Charge transfer with three strictly correlated electrons on 10 sites of a square lattice

A finite lattice model has three electrons, at most one per site. The sites are A (0,0), B (1,0), C (2,0), D (0,1), E (1,1), F (2,1), G (0,2), H (1,2), J (2,2), K (0,3):

  A B C
  D E F
  G H J
  K

The Coulomb pair energy 100/r is rounded to w = 100, 71, 50, 45, 35, 33, 32, 28 at squared distances r² = 1, 2, 4, 5, 8, 9, 10, 13. For 0 ≤ x ≤ 0.4 the mean occupations are ρ = A 0.1 + x, B 0.4 − x, C 0.2, D 0.3, E 1 − x, F 0.3, G 0.2, H 0.3, J 0.2, K x. A plan is a mixture of configurations (lists of occupied sites) with these means, and V(x) is the least mean repulsion of any plan.

The pair energies are
    B   C   D   E   F   G   H   J   K
A 100  50 100  71  45  50  45  35  33
B     100  71 100  71  45  50  45  32
C          45  71 100  35  45  50  28
D             100  50 100  71  45  50
E                 100  71 100  71  45
F                      45  71 100  35
G                         100  50 100
H                             100  71
J                                  45

Lower bounds. For a potential u on the sites, let c be the least of repulsion minus summed u over the 120 configurations. Averaging over a plan gives V(x) ≥ c + Σ u_i ρ_i(x), a line of slope u_A + u_K − u_B − u_E. Each u below is optimal at the stated x, and a configuration that attains c is in brackets.
1. At x = 0, u = (34, 73, 39, 73, 131, 73, 34, 73, 39, 0) has c = 177 − 204 = −27 (AEJ) and Σuρ = 251.7 − 170x, so V ≥ 224.7 − 170x.
2. At x = 0.4, u = (18, 37, 13, 49, 89, 44, 33, 57, 28, 0) has c = 177 − 135 = 42 (AEJ) and Σuρ = 165.4 − 108x, so V ≥ 207.4 − 108x.
3. Lines 1 and 2 cross at x ≈ 0.28, where u = (31, 59, 23, 70, 125, 62, 36, 67, 28, 0) has c = 216 − 223 = −7 (AEH) and Σuρ = 228.8 − 153x, so V ≥ 221.8 − 153x.
4. Lines 1 and 3 cross at x ≈ 0.17, where u = (39, 73, 34, 73, 131, 73, 39, 73, 34, 0) has c = 216 − 243 = −27 (AEF) and Σuρ = 251.2 − 165x, so V ≥ 224.2 − 165x.
5. Lines 2 and 3 cross at x = 0.32, where u = (18, 46, 13, 53, 98, 49, 33, 57, 28, 0) has c = 177 − 144 = 33 (AEJ) and Σuρ = 180.7 − 126x, so V ≥ 213.7 − 126x.

Upper bounds. At both ends, and wherever the highest line changes, a plan attains it:
x = 0: 0.3 BEH + 0.3 DEF + 0.2 CEG + 0.1 AEJ + 0.1 BEJ costs 0.3·250 + 0.3·250 + 0.2·177 + 0.1·177 + 0.1·216 = 224.7.
Lines 1 and 4, x = 0.5/5 = 0.1: 0.2 AEJ + 0.2 BEH + 0.2 CEG + 0.2 DEF + 0.1 BEK + 0.1 DFH costs 0.2·177 + 0.2·250 + 0.2·177 + 0.2·250 + 0.1·177 + 0.1·192 = 207.7.
Lines 4 and 3, x = 2.4/12 = 0.2: 0.2 AEJ + 0.2 BEK + 0.2 CEG + 0.2 DFH + 0.1 AEH + 0.1 DEF costs 0.2·177 + 0.2·177 + 0.2·177 + 0.2·192 + 0.1·216 + 0.1·250 = 191.2.
Lines 3 and 5, x = 8.1/27 = 0.3: 0.3 DFH + 0.2 AEJ + 0.2 AEK + 0.2 CEG + 0.1 BEK costs 0.3·192 + 0.2·177 + 0.2·149 + 0.2·177 + 0.1·177 = 175.9.
Lines 5 and 2, x = 6.3/18 = 0.35: 0.3 AEK + 0.3 DFH + 0.15 AEJ + 0.15 CEG + 0.05 BGJ + 0.05 CEK costs 0.3·149 + 0.3·192 + 0.15·177 + 0.15·177 + 0.05·140 + 0.05·144 = 169.6.
x = 0.4: 0.3 AEK + 0.1 AEJ + 0.1 AFH + 0.1 CDH + 0.1 CEG + 0.1 DFH + 0.1 DFK + 0.1 EGJ costs 0.3·149 + 0.1·177 + 0.1·161 + 0.1·161 + 0.1·177 + 0.1·192 + 0.1·135 + 0.1·192 = 164.2.
Mixing neighbouring plans attains it in between, so V is exact throughout. Its greatest sag below its end-to-end chord is 3.43, and relative to that the largest gap was 54% with 2 lines and 16% with 3 or 4.

At a kink two potentials are optimal, so their difference stops a combination of counts n from fluctuating:
x | slope | in every optimal plan
0.1 | −170 → −165 | n(AG) − n(CJ) = 0
0.2 | −165 → −153 | 6n(K) + 3n(DG) − 2n(A) − 5n(CF) − 8n(B) = −2, and also n(ACFK) = 1
0.3 | −153 → −126 | 13n(JK) + 10n(G) + 3n(CH) − 4n(D) − 14n(E) = −1, and also n(DE) = 1
0.35 | −126 → −108 | 9n(BE) + 5n(F) + 4n(D) = 9, and also n(BDE) = 1
For any bias b between −153 and −126, V(x) − bx is least at x = 0.3.